Anticommutation bounds for the Kitaev–Heisenberg model on a ring of 13

With Pauli matrices X, Y, Z on 13 sites, H is the sum of
4XᵢXⱼ + YᵢYⱼ + ZᵢZⱼ on i–j = 1–2, 3–4, 5–6, 7–8, 11–12
XᵢXⱼ + 4YᵢYⱼ + ZᵢZⱼ on i–j = 2–3, 6–7, 9–10, 12–13
XᵢXⱼ + YᵢYⱼ + 4ZᵢZⱼ on i–j = 1–13, 4–5, 8–9, 10–11
Bound its lowest eigenvalue E₀.

Bounds, including those on the stars' eigenvalues, are rounded outwards (lower ones down, upper ones up). Percentages come from the printed bounds.

The 39 terms alone give E₀ ≥ −13×4 − 26×1 = −78. If strings P anticommute in pairs, (Σ cP)² = Σ c². Split H into such groups, and add up their minima:
  4X₁X₂ + 4Y₂Y₃ ≥ −√32
  Y₁Y₂ + X₁X₁₃ ≥ −√2
  Z₁Z₂ + X₂X₃ ≥ −√2
  4X₃X₄ + 4Z₄Z₅ ≥ −√32
  Y₃Y₄ + Z₂Z₃ ≥ −√2
  Z₃Z₄ + Y₄Y₅ ≥ −√2
  4X₅X₆ + 4Y₆Y₇ ≥ −√32
  Y₅Y₆ + Z₆Z₇ ≥ −√2
  Z₅Z₆ + X₄X₅ ≥ −√2
  4X₇X₈ + 4Z₈Z₉ ≥ −√32
  Y₇Y₈ ≥ −1
  Z₇Z₈ + X₆X₇ ≥ −√2
  4X₁₁X₁₂ + 4Z₁₀Z₁₁ ≥ −√32
  Y₁₁Y₁₂ + Z₁₂Z₁₃ ≥ −√2
  Z₁₁Z₁₂ + Y₁₀Y₁₁ ≥ −√2
  X₉X₁₀ + Y₈Y₉ ≥ −√2
  4Y₉Y₁₀ + X₁₀X₁₁ ≥ −√17
  Z₉Z₁₀ + X₈X₉ ≥ −√2
  X₁₂X₁₃ + Y₁Y₁₃ ≥ −√2
  4Y₁₂Y₁₃ + 4Z₁Z₁₃ ≥ −√32
So E₀ ≥ −6×√32 − 12×√2 − 1 − √17 ≥ −56.035.

Halving some terms between two groups does better:
  2X₁X₂ + 2Y₂Y₃ ≥ −√8
  2X₁X₂ + 2Z₁Z₁₃ ≥ −√8
  Y₁Y₂ + X₂X₃ ≥ −√2
  Z₁Z₂ + X₁X₁₃ ≥ −√2
  2X₃X₄ + 2Y₂Y₃ ≥ −√8
  2X₃X₄ + 2Z₄Z₅ ≥ −√8
  Y₃Y₄ + Z₂Z₃ ≥ −√2
  Z₃Z₄ + X₄X₅ ≥ −√2
  2X₅X₆ + 2Y₆Y₇ ≥ −√8
  2X₅X₆ + 2Z₄Z₅ ≥ −√8
  Y₅Y₆ + X₆X₇ ≥ −√2
  Z₅Z₆ + Y₄Y₅ ≥ −√2
  2X₇X₈ + 2Y₆Y₇ ≥ −√8
  2X₇X₈ + 2Z₈Z₉ ≥ −√8
  Y₇Y₈ + Z₆Z₇ ≥ −√2
  Z₇Z₈ + X₈X₉ ≥ −√2
  2X₁₁X₁₂ + 2Y₁₂Y₁₃ ≥ −√8
  2X₁₁X₁₂ + 2Z₁₀Z₁₁ ≥ −√8
  Y₁₁Y₁₂ + X₁₀X₁₁ ≥ −√2
  Z₁₁Z₁₂ + X₁₂X₁₃ ≥ −√2
  X₉X₁₀ + Y₈Y₉ ≥ −√2
  2Y₉Y₁₀ + 2Z₈Z₉ ≥ −√8
  2Y₉Y₁₀ + 2Z₁₀Z₁₁ ≥ −√8
  Z₉Z₁₀ + Y₁₀Y₁₁ ≥ −√2
  2Y₁₂Y₁₃ + 2Z₁Z₁₃ ≥ −√8
  Z₁₂Z₁₃ + Y₁Y₁₃ ≥ −√2
So E₀ ≥ −13×√8 − 13×√2 ≥ −55.155.

Or split H into stars, each with half of each of one site's bonds. Their lowest eigenvalues are at least −4.071 for {1…13}, so E₀ ≥ −52.923.

From above, take a stabilizer state with X₁X₂ = Y₁Y₂ = X₃X₄ = Y₃Y₄ = X₆X₇ = Y₆Y₇ = X₁₂X₁₃ = Y₁₂Y₁₃ = X₈X₉ = Y₈Y₉ = X₁₀X₁₁ = Y₁₀Y₁₁ = −1. Then Z₁Z₂ = −X₁X₂·Y₁Y₂ = −1, Z₃Z₄ = −X₃X₄·Y₃Y₄ = −1, Z₆Z₇ = −X₆X₇·Y₆Y₇ = −1, Z₁₂Z₁₃ = −X₁₂X₁₃·Y₁₂Y₁₃ = −1, Z₈Z₉ = −X₈X₉·Y₈Y₉ = −1 and Z₁₀Z₁₁ = −X₁₀X₁₁·Y₁₀Y₁₁ = −1. The other 21 terms average 0, as each anticommutes with one of these (X₅X₆ with Y₆Y₇, Y₅Y₆ with X₆X₇, Z₅Z₆ with X₆X₇, X₇X₈ with Y₆Y₇, Y₇Y₈ with X₆X₇, Z₇Z₈ with X₆X₇, X₁₁X₁₂ with Y₁₂Y₁₃, Y₁₁Y₁₂ with X₁₂X₁₃, …). So E₀ ≤ −6×4 − 12×1 = −36.

A Lanczos vector on 8192 states certifies E₀ ≤ −46.05608. Relative to that upper bound, the groups are 20% off, the stars 15% and the stabilizer state 22%. A moment bound minimizes ⟨H⟩ requiring only ⟨O†O⟩ ≥ 0, for O in the span of 1 and:
  the 39 single Paulis (234 moments after symmetry): E₀ ≥ −76.492, 66% off
  the 39 terms, knowing only which anticommute (Lovász): E₀ ≥ −54.747, 19% off
  the terms, with their true products (663 moments, 0.2 s): E₀ ≥ −51.924, 13% off
  + all strings on a site or bond (1599 moments, 2 s): E₀ ≥ −48.340, 5.0% off

Uncertified means of each type of term:
term | Lovász | last relaxation | a ground state
XX on 1–2, 3–4, 5–6, … | −0.702 | −0.667 | −0.680
YY on 1–2, 3–4, 5–6, … | −0.702 | −0.516 | −0.620
ZZ on 1–2, 3–4, 5–6, … | −0.702 | −0.514 | −0.616
XX on 2–3, 6–7, 9–10, … | −0.702 | −0.616 | −0.554
YY on 2–3, 6–7, 9–10, … | −0.702 | −0.646 | −0.600
ZZ on 2–3, 6–7, 9–10, … | −0.702 | −0.562 | −0.520
XX on 1–13, 4–5, 8–9, … | −0.702 | −0.580 | −0.455
YY on 1–13, 4–5, 8–9, … | −0.702 | −0.530 | −0.420
ZZ on 1–13, 4–5, 8–9, … | −0.702 | −0.647 | −0.555